Free energy of the lattice gas with at most three particles to a bond on the martini lattice

The infinite martini lattice has sites A, B, C and D in each cell (x,y). The bonds are A–B, A–C, A–D(0,−1), B–C, B–D(−1,0), C–D and their translates, where a bare letter means cell 0. Each site holds n = 0 to 3 particles, and cᵢⱼ is 1 if nᵢ + nⱼ > 3 and otherwise 0. The Boltzmann weight has a factor (1 − cᵢⱼ) for each bond and 6^nᵢ for each site. Z sums these weights on a box of N sites with free boundaries. Bound p = lim (ln Z)/N, which is −βf per site.

Bounds are rounded outwards (lower ones down, upper ones up). Gaps and percentages come from the printed numbers.

Give the states 0, 1, 2, 3 independent probabilities (1/7, 6/7, 0, 0) on A, B and C; (1/36, 5/36, 5/6, 0) on D, which breaks no exclusion. By Gibbs–Bogoliubov, p is at least any state's entropy plus its mean log weight, here 0.43900 + 1.09425 ln 6, so p ≥ 2.3996.

Order the sites by y, then x, then letter, and write the weight as a product of one factor W per site, which depends on that site and on a few earlier ones, its shield. Summing over the last site turns its W into a number R(shield), and so on backwards, so each site multiplies Z by between min R and max R. Moving a positive factor from some sites in one W to their translates in another leaves p unchanged, and can make R more even. Each site is numbered 0, and its shield 1, 2, … is the first k of its list, but always includes those before the semicolon, with which it interacts.
A: D(0,−1); D(−1,0), D(1,−1), D(2,−1), D(3,−1)
B: A, D(−1,0); D(1,−1), D(2,−1), D(3,−1)
C: B, A; D(1,−1), D(−1,0), D(2,−1)
D: C; D(1,−1), D(−1,0), D(2,−1), D(3,−1)
States that break an exclusion within the shield cannot occur, and are left out.

With nothing moved, only the sites that interact with site 0 matter.
A: W = (1 − c₀₁) · 6^n₀, so R(0) = 1 + 6 + 36 + 216 = 259, R(1) = 1 + 6 + 36 = 43, R(2) = 1 + 6 = 7, R(3) = 1.
B: W = (1 − c₀₁)(1 − c₀₂) · 6^n₀, so R(00) = 1 + 6 + 36 + 216 = 259, R(01) = R(10) = R(11) = 1 + 6 + 36 = 43, R(02) = R(12) = R(20) = R(21) = R(22) = 1 + 6 = 7, and otherwise R = 1.
C: With the exclusion already obeyed on 1–2, W = (1 − c₀₁)(1 − c₀₂) · 6^n₀, so R(00) = 1 + 6 + 36 + 216 = 259, R(01) = R(10) = R(11) = 1 + 6 + 36 = 43, R(03) = R(30) = 1, and otherwise R = 7.
D: W = (1 − c₀₁) · 6^n₀, so R(0) = 1 + 6 + 36 + 216 = 259, R(1) = 1 + 6 + 36 = 43, R(2) = 1 + 6 = 7, R(3) = 1.
Hence 1 × 1 × 1 × 1 ≤ e^(4p) ≤ 259 × 259 × 259 × 259, and 0.000 ≤ p ≤ 5.557.

At k = 1, move factors from 1 of A to 0 of D; 1 of B to 0 of A; 2 of B to 0 of D; 2 of C to 0 of A; 1 of C to 0 of B and 1 of D to 0 of C.
A: W = (1 − c₀₁) · 6^n₀ · (13/10)^(n₁²) · (11/13)^(n₀²) · (7/10)^(n₀²), so R(0) = 1 + 3.55 + 4.43 + 1.94 = 10.92, R(1) = 1.30 + 4.62 + 5.76 = 11.68, R(2) = 2.86 + 10.15 = 13.01, R(3) = 10.60.
B: W = (1 − c₀₁)(1 − c₀₂) · 6^n₀ · (13/11)^(n₁² + n₂²) · (7/10)^(n₀²), so R(00) = 1 + 4.20 + 8.64 + 8.72 = 22.56, R(01) = R(10) = 16.36, R(02) = R(20) = 10.14, R(03) = R(30) = 4.497, R(11) = 19.34, R(12) = R(21) = 11.99, R(13) = R(31) = 5.315, R(22) = 19.79, R(23) = R(32) = 8.773, R(33) = 20.23.
C: With the exclusion already obeyed on 1–2, W = (1 − c₀₁)(1 − c₀₂) · 6^n₀ · (10/7)^(n₁² + n₂²) · (11/15)^(n₀²), so R(00) = 1 + 4.40 + 10.41 + 13.25 = 29.06, R(01) = R(10) = 1.43 + 6.29 + 14.87 = 22.59, R(02) = R(20) = 4.16 + 18.33 = 22.49, R(03) = R(30) = 24.78, R(11) = 2.04 + 8.98 + 21.25 = 32.27, R(12) = R(21) = 5.95 + 26.18 = 32.13.
D: W = (1 − c₀₁) · 6^n₀ · (10/13)^(n₀²) · (11/13)^(n₀²) · (15/11)^(n₁²), so R(0) = 1 + 3.91 + 6.46 + 4.53 = 15.90, R(1) = 1.36 + 5.33 + 8.81 = 15.50, R(2) = 3.46 + 13.50 = 16.96, R(3) = 16.30.
Hence, rounding outwards, 10.60 × 4.497 × 22.49 × 15.50 ≤ e^(4p) ≤ 13.01 × 22.56 × 32.27 × 16.97, and 2.429 ≤ p ≤ 2.997.

Next, arbitrary moved factors are optimized for each side separately, the lower one by a local search. The upper bound is then the Markov entropy decomposition, which replaces the entropy per site by that of a site given its shield. Gaps are relative to Δ ≈ 2.84, the midpoint of the best bounds.
k | shield states | p ≥ | p ≤ | gap/Δ | time
1 | 34 | 2.803 | 2.893 | 3.2% | 0.2 s
2 | 58 | 2.827 | 2.849 | 0.77% | 0.2 s
3 | 232 | 2.8330 | 2.8391 | 0.21% | 0.3 s
4 | 888 | 2.8342 | 2.8367 | 0.088% | 2 s
5 | 3,552 | 2.83522 | 2.83592 | 0.025% | 36 s

The Bethe approximation, 2.8757, lies 1.4% of Δ above the best upper bound. At k = 3, the upper bound is 5.557 with nothing moved, 2.9068 with one-site factors, 2.8406 with pairs and 2.8391 with triples, as with all factors.

The local distribution that attains the k = 5 upper bound has, uncertified, ⟨nᵢ⟩ = 1.212, against 1.094 in the product state. With the weight 6^(nᵢ) changed to w^(nᵢ), w = 40/7 gives p ≤ 2.77695 and w = 63/10 gives p ≤ 2.89523. As p is convex in ln w, with slope ⟨nᵢ⟩, chords to p ≥ 2.83522 prove 1.194 ≤ ⟨nᵢ⟩ ≤ 1.230, averaged over sites. For the entropy s = p − ⟨nᵢ⟩ ln(6) that means 0.631 ≤ s ≤ 0.697, out of ln 4 = 1.386.